Band minimum with Rashba spin–orbit coupling and a Zeeman term, in a square lattice with plane group p4gm

A spin-½ particle in the infinite plane has H = p² + 0.3 p₁σy − 0.3 p₂σx + 0.05 σz + V, where p₁ and p₂ are the components of −i∇ along ∇x and across it (on the side of ∇y), and

V = C₁ − 1.5 C₂
C₁ = cos 2x + cos 2y
C₂ = sin 2x sin y − sin x sin 2y

Lengths are in units of a/2π and energies of (2πħ/a)²/2m, for a square of side a. Reciprocal vectors G = (h, j) have integer entries, and |G|² = h² + j². Bound its least energy E₁ over all Bloch vectors.

Bounds are rounded outwards (lower ones down, upper ones up), and squared distances are rounded up. Percentages come from the printed numbers.

Term by term V ≥ −(1×2 + 1.5×2) = −5, and subdividing the cell proves V ≥ v = −3.38. First bound E₀, the least energy of p² + V, whose eigenfunction is positive and so fully symmetric.

function | t = p² | mean square
f₁ = 1 | 0 | 1
f₂ = cos 2x + cos 2y | 4 | 1
f₃ = sin 2x sin y − sin x sin 2y | 5 | 1/2
f₄ = cos 2x cos 2y | 8 | 1/4
f₅ = sin 3x sin 2y − sin 2x sin 3y | 13 | 1/2
f₆ = cos 4x + cos 4y | 16 | 1
f₇ = sin 4x sin y − sin x sin 4y | 17 | 1/2

C₁f₁ = f₂
C₂f₁ = f₃
Vf₁ = f₂ − 1.5 f₃
C₁f₂ = f₁ + 2 f₄ + (1/2) f₆
C₂f₂ = −(1/2) f₃ − (1/2) f₅ + (1/2) f₇
Vf₂ = f₁ + 0.75 f₃ + 2 f₄ + 0.75 f₅ + 0.5 f₆ − 0.75 f₇

Orthogonal to f₁ and f₂, p² + V ≥ t + v ≥ 2 − 3.38 = −1.38. So E = −1.381 is a lower bound if the Schur complement of p² + V − E on f₁ and f₂ is nonnegative. Each other function lowers that by at most the product of its couplings over t + v − E, which leaves [[a, b], [b, c]], with
a = 1.381 − 1.125/3.001 ≥ 1.0061
c = 5.381 − 0.28125/3.001 − 1/6.001 − 0.28125/11.001 − 0.25/14.001 − 0.28125/15.001 ≥ 5.0584
|b| = |1 + 0.5625/3.001| ≤ 1.1875
As a > 0 and ac ≥ b², E₀ ≥ −1.381. From above, f₁ + u f₂ has energy (2 u + 4 u²)/(1 + u²), and u = −0.24 gives E₀ ≤ −0.236. More functions give −0.52678 ≤ E₀ ≤ −0.52677.

Without V the least energy is min [p² − √(0.09 p² + 0.0025)] = −0.05, so E₁ ≥ −3.4300. Multiplying the minimizing spinor plane wave by that eigenfunction gives E₁ ≤ E₀ − 0.05 ≤ −0.5767. Completing squares, H = (p₁ + 0.15σy)² + (p₂ − 0.15σx)² − 0.045 + 0.05σz + V. A gauge field, even a matrix one, can't bring the kinetic energy below that of the spinor's modulus, so this diamagnetic inequality gives E₁ ≥ E₀ − 0.045 − 0.05 ≥ −0.6218. Or give a share s of p² to the spin terms and the rest to V, and add the two parts' least energies. These rows include the best of s = 0.1, 0.2, …, 0.9:

s | spin part ≥ | lattice part ≥ | E₁ ≥
0.2 | −0.1181 | −0.6591 | −0.7772
0.4 | −0.0674 | −0.8630 | −0.9304

V's symmetries, with the spin turned to match and time reversed for each reflection, leave 1/8 of the zone, a triangle with corners Γ = (0, 0), X = (1/2, 0) and M = (1/2, 1/2). Keep 218 spinor waves, and use H ≥ p² − 0.3 |p| − 3.43 on the rest, with |p| ≥ |G| − max |k|, in a Schur complement at energy 0.5, to get a lower matrix. Cut the domain into cells, and let μ be the lower matrix's least eigenvalue at k, which is at most the lowest band there. For any point c, μ − |k − c|² is concave in k, so its least value at the corners bounds the whole cell. With rounded entries, eight triangles give E₁ ≥ −0.5888:

corners | μ there | c | squared distance to c | least difference
Γ, (1/16, 0), (1/32, 1/32) | −0.5878, −0.5869, −0.5874 | (0.02, 0) | 0.0004, 0.0019, 0.0012 | −0.5888
(1/32, 1/32), (1/16, 0), (1/16, 1/16) | −0.5874, −0.5869, −0.5859 | (0.05, 0.02) | 0.0005, 0.0006, 0.0020 | −0.5879
(1/16, 0), (1/8, 0), (1/16, 1/16) | −0.5869, −0.5837, −0.5859 | (0.07, 0.02) | 0.0005, 0.0035, 0.0019 | −0.5878
(1/16, 1/16), (1/8, 0), (1/8, 1/8) | −0.5859, −0.5837, −0.5786 | (0.09, 0.04) | 0.0013, 0.0029, 0.0085 | −0.5872
(1/8, 0), (1/4, 0), (1/8, 1/8) | −0.5837, −0.5668, −0.5786 | (0.12, 0.04) | 0.0017, 0.0185, 0.0073 | −0.5859
(1/8, 1/8), (1/4, 0), (1/4, 1/4) | −0.5786, −0.5668, −0.5394 | (0.16, 0.09) | 0.0025, 0.0162, 0.0337 | −0.5830
(1/4, 0), X, (1/4, 1/4) | −0.5668, −0.4777, −0.5394 | (0.25, 0.07) | 0.0049, 0.0674, 0.0324 | −0.5718
(1/4, 1/4), X, M | −0.5394, −0.4777, −0.3552 | (0.31, 0.19) | 0.0072, 0.0722, 0.1322 | −0.5499

Ritz's value at Γ gives E₁ ≤ −0.587762. The slack is the distance to the best upper bound, as a share of E₀ − E₁ ≈ 0.0610. Now bisect the worst cell repeatedly, each half keeping its parent's bound if that is better. Here the corner values and distances aren't rounded.

method | E₁ ≥ | slack | time
diamagnetic | −0.6218 | 56% | –
sharing, s = 0.2 | −0.7772 | 311% | –
one triangle | −0.6236 | 59% | 45 ms
eight triangles | −0.58834 | 0.95% | 0.5 s
30 triangles | −0.587774 | 0.020% | 1.8 s

So −0.587774 ≤ E₁ ≤ −0.587762. The spin terms gain between 1.21 and 1.23 times what they do without V. At other couplings:

spin–orbit terms times | E₀ − E₁ | without V | a near-best k
0.5 | [0.0527, 0.0528] | 0.0500 | (0, 0)
1 | [0.0609, 0.0611] | 0.0500 | (0, 0)
1.5 | [0.0799, 0.0800] | 0.0630 | (0.13, 0.13)